Diffusion coefficient of an exclusion process with neighbour-dependent hopping

Each site of an infinite chain is empty (0) or holds a particle (1). Strings of adjacent sites change at these rates:
0100 ⇌ 0010: 10 both ways
0101 ⇌ 0011: 10 both ways
1100 ⇌ 1010: 10 both ways
1101 ⇌ 1011: 1 both ways
In equilibrium the sites are independent, and 0, 1 have probabilities 1/2, 1/2. Particles are conserved, so there is no gap: if nothing else is conserved, hydrodynamics predicts that a wave of small wave number k relaxes at the rate Dk². Bound the Green–Kubo coefficient D.

Bounds are rounded outwards (lower ones down, upper ones up). Percentages come from the printed bounds, and the one after “at least” is rounded down.

The density is 1/2, and the particle number's variance per site is χ = 1/4. By the Varadhan–Spohn formula, Dχ is the infimum of ΣPc(d + δG)². The sum is over the forward moves, of probability P, rate c and particle displacement d, and δG is the change in any weighted count G of local patterns. G = 0 gives Dχ ≤ (1/16)(10) + (1/16)(10) + (1/16)(10) + (1/16) = 31/16, so D ≤ 31/4.

Upper bounds. Let N count a pattern, with * for any site. Scaling one count optimally removes b²/A, where b = ΣPc·d·δG and A = ΣPc·δG². For G = N(1*11) − N(11*1), the flux Pc splits by (d, δG) as (1, −1): 45/64, (1, 0): 219/256, (1, 1): 43/128, (1, 2): 11/256. The distinct gains from a pattern of up to 4 sites that contains no 0, alone or less its mirror image:
G | b | A | D ≤
N(1*11) | −9/64 | 21/32 | 7.630
N(1*11) − N(11*1) | −9/32 | 155/128 | 7.489

Lower bounds. Take other reversible rates a, of either sign, on the same moves, such that forward minus backward rates in a window equal h(window less its last site) − h(window less its first). Then ΣPa·δG = 0 for every G, and Cauchy–Schwarz gives Dχ ≥ (ΣPad)²/Σ(Pa²/c).
With each rule padded to 4 sites, take a = 9 for 0100→0010, 5 for 0101→0011, 5 for 1100→1010, 1 for 1101→1011. Then h = 9[*1*] − 4[*11] + 4[1*1] − 4[11*], where brackets test a pattern. So Dχ ≥ (5/4)²/(141/160), and D ≥ 7.092.
With each rule padded to 6 sites, take a = 24 for 001000→000100, 29 for 001001→000101, 29 for 101000→100100, 34 for 101001→100101, 17 for 001010→000110, 16 for 001011→000111, 22 for 101010→100110, 21 for 101011→100111, 17 for 011000→010100, 22 for 011001→010101, 16 for 111000→110100, 21 for 111001→110101, 4 for 011010→010110, 3 for 011011→010111, 3 for 111010→110110, 2 for 111011→110111. Then h = 24[**1**] + 5[**1*1] − 7[**11*] − 6[**111] − 5[*1**1] + 12[*1*1*] + 6[*1*11] − 7[*11**] − 6[*111*] − 5[1**1*] + 5[1*1**] + 6[11*1*] − 6[111**]. So Dχ ≥ (35/8)²/(3367/320), and D ≥ 7.276.

Optimizing over all patterns, or all such rates, within a window:
sites | independent choices of a | D ≥ | D ≤ | seconds
2 | – | – | 7.750 | <0.01
3 | – | – | 7.750 | <0.01
4 | 2 | 7.096 | 7.489 | <0.01
5 | – | – | 7.4788 | 0.01
6 | 4 | 7.277 | 7.4753 | 0.05
7 | – | – | 7.4747 | 0.2
8 | 10 | 7.460 | 7.4746 | 0.8
10 | 32 | 7.4720 | – | 2

So 7.4720 ≤ D ≤ 7.4746, a width of 0.035% of the upper bound. The uncorrelated estimate G = 0 is too high by at least 3.6%. With the same rates at other densities (a on 8 sites, G on 7):
density | bound from G = 0 | D ≥ | D ≤
1/10 | 9.910 | 9.864 | 9.868
1/4 | 9.438 | 9.254 | 9.267
3/4 | 4.938 | 4.788 | 4.793
9/10 | 2.710 | 2.677 | 2.678